Density-matrix conditions for a C₁₂H₁₀ non-Kekulé diradical with one square and one pentagon in the extended Hubbard model

The molecule is C₁₂H₁₀, with the SMILES [CH2]C1=CC(C2=CC(=C)C([CH2])=C2)=C1. Its 12 carbons, numbered in that order, have one π orbital each, and the 13 bonds are 1–2–…–8, 9–10, 2–12, 4–12, 5–11, 7–9 and 9–11. The Hamiltonian is H = −t Σ hᵢⱼ + U Σ nᵢ↑nᵢ↓ + V Σ (nᵢ − 1)(nⱼ − 1), where hᵢⱼ = Σσ (c†ᵢσ cⱼσ + h.c.) hops along a bond. Here t = 1, U = 3 and V = 0.5 on the bonds, so energies are in units of t.

We bound E₀, the lowest energy of this finite lattice model with 12 π electrons and any spin, by minimizing ⟨H⟩ under conditions that every two-electron density matrix obeys. The dual solutions are verified in interval arithmetic.

Bounds are rounded outwards (lower ones down, upper ones up). Gaps, gains and their percentages come from the printed numbers.

The Hückel levels are −2.414, −2.078, −1.232, −1, −0.502, 0 (twice), 0.414, 0.790, 1.694, 2 and 2.328, so 12 free electrons leave an open shell, with two in the two orbitals at 0. The best determinant found, which breaks spin symmetry with |n↑ − n↓| up to 0.73, gives E₀ ≤ −7.805 and a Lanczos vector of spin 0 over 853,776 determinants gives E₀ ≤ −8.728, a correlation energy of 0.923.

Averaged over spin rotations and the four permutations of the atoms that preserve H, the one- and two-electron density matrices have 2169 distinct entries, which fix ⟨H⟩ and are tied by ⟨Σnᵢ⟩ = 12 and ⟨c†c(Σnᵢ − 12)⟩ = 0. Condition D asks for ⟨A†A⟩ ≥ 0 for every combination A of products cc, which gives blocks of 78 singlet and 66 triplet pairs. Alone, it lets all 66 electron pairs take the ground state of two electrons with the one-body terms divided by 11, after the products of charges are expanded. That energy is at least −0.6324 for a singlet and −0.6315 for a triplet, so E₀ ≥ 6.5 + 66×(−0.6324) = −35.2384. This puts 7.60 electrons in one orbital.

Q does the same for c†c†, and G for c†c less a constant, with 144 charge and 144 spin operators. T1 and T2 ask for ⟨A†A + AA†⟩ ≥ 0 with A made of ccc or of c†cc, in which three-electron terms cancel. Here their terms lie on at most two atoms or on one of the 19 connected triples. Symmetry splits the blocks further.

conditions | largest block | seconds | E₀ ≥ | gap/correlation energy
DQ | 43 | 4.7 | −10.957 | 241%
DG | 74 | 15 | −9.184 | 49%
DQG | 74 | 16 | −9.115 | 42%
DQG + T1 | 85 | 20 | −9.017 | 31%
DQG + T2 terms within a bond | 74 | 17 | −9.115 | 42%
DQG + T2 terms on any two atoms | 206 | 24 | −9.018 | 31%
DQG + T1 + T2 | 263 | 40 | −8.930 | 22%

The optima found violate the missing conditions by these lowest eigenvalues, for A with a unit vector of coefficients over distinct products of spin orbitals.

optimum | Q (singlet, triplet) | G (charge, spin) | T1 (spin ½, 3/2) | T2 (spin ½, 3/2)
D | −4.8, −4.8 | −28, −38 | −4.3, −2.0 | −17, −16
DQ | imposed | −0.98, −0.28 | −0.38, −0.13 | −0.79, −0.40
DG | −0.066, −0.014 | imposed | −0.046, −0.024 | −0.067, −0.023
DQG | imposed | imposed | −0.015, −0.023 | −0.023, −0.024
DQG + T1 | imposed | imposed | imposed | −0.018, −0.015

A most violated T2 operator at the DQG optimum has 0%, 33% and 67% of its weight on one, two and three atoms. Of the 0.185 that T1 and T2 gain together, T1 alone brings 53% and T2 within bonds 0%. Taking one block out of DQG lowers its unrounded bound by 1.331 for G's charge block, 0.283 for G's spin block, 0.065 for D's singlets, 0.062 for Q's singlets, 0.004 for D's triplets and 0.002 for Q's triplets. Some of the uncertified optimal moments compare with the symmetry-averaged trial state's as follows.

moment | DQ | DQG | all five | trial state
⟨n₁⟩ | 0.999 | 0.999 | 0.998 | 1.000
⟨n₂⟩ | 0.999 | 0.999 | 0.999 | 1.000
⟨n₃⟩ | 1.000 | 1.000 | 0.999 | 1.000
⟨n₄⟩ | 0.998 | 0.996 | 0.996 | 0.998
⟨n₅⟩ | 1.004 | 1.008 | 1.006 | 1.006
⟨n₁↑n₁↓⟩ | 0.081 | 0.105 | 0.107 | 0.112
⟨n₂↑n₂↓⟩ | 0.110 | 0.147 | 0.153 | 0.157
⟨n₃↑n₃↓⟩ | 0.078 | 0.093 | 0.100 | 0.104
⟨n₄↑n₄↓⟩ | 0.105 | 0.141 | 0.151 | 0.159
⟨n₅↑n₅↓⟩ | 0.117 | 0.155 | 0.167 | 0.173
⟨h₁₂⟩ | 1.275 | 1.394 | 1.406 | 1.443
⟨h₂₃⟩ | 0.723 | 0.728 | 0.716 | 0.693
⟨h₃₄⟩ | 0.905 | 0.954 | 0.964 | 0.988
⟨h₄₅⟩ | 0.737 | 0.841 | 0.845 | 0.788
⟨h₅₆⟩ | 1.000 | 1.030 | 1.049 | 1.065
⟨S₁·S₂⟩ | −0.508 | −0.419 | −0.413 | −0.422
⟨S₂·S₃⟩ | −0.209 | −0.138 | −0.143 | −0.129
⟨S₃·S₄⟩ | −0.303 | −0.223 | −0.240 | −0.246
⟨S₄·S₅⟩ | −0.191 | −0.171 | −0.151 | −0.125
natural occupation 5 | 1.698 | 1.691 | 1.676 | 1.705
natural occupation 6 | 1.000 | 0.999 | 0.999 | 1.000
natural occupation 7 | 1.000 | 0.978 | 0.980 | 0.995
natural occupation 8 | 0.302 | 0.338 | 0.356 | 0.309

As the electron number N varies, the first three rungs give these lower bounds.

N | best determinant | trial spin | E₀ ≤ | DQ | DG | DQG | last gap/correlation energy
10 | −9.314 | 0 | −10.340 | −12.375 | −10.834 | −10.769 | 42%
11 | −8.685 | 1/2 | −9.691 | −11.976 | −10.263 | −10.186 | 49%
12 | −7.805 | 0 | −8.728 | −10.957 | −9.184 | −9.115 | 42%
13 | −5.898 | 1/2 | −6.762 | −9.020 | −7.497 | −7.237 | 55%
14 | −3.427 | 0 | −4.398 | −6.448 | −5.342 | −4.848 | 46%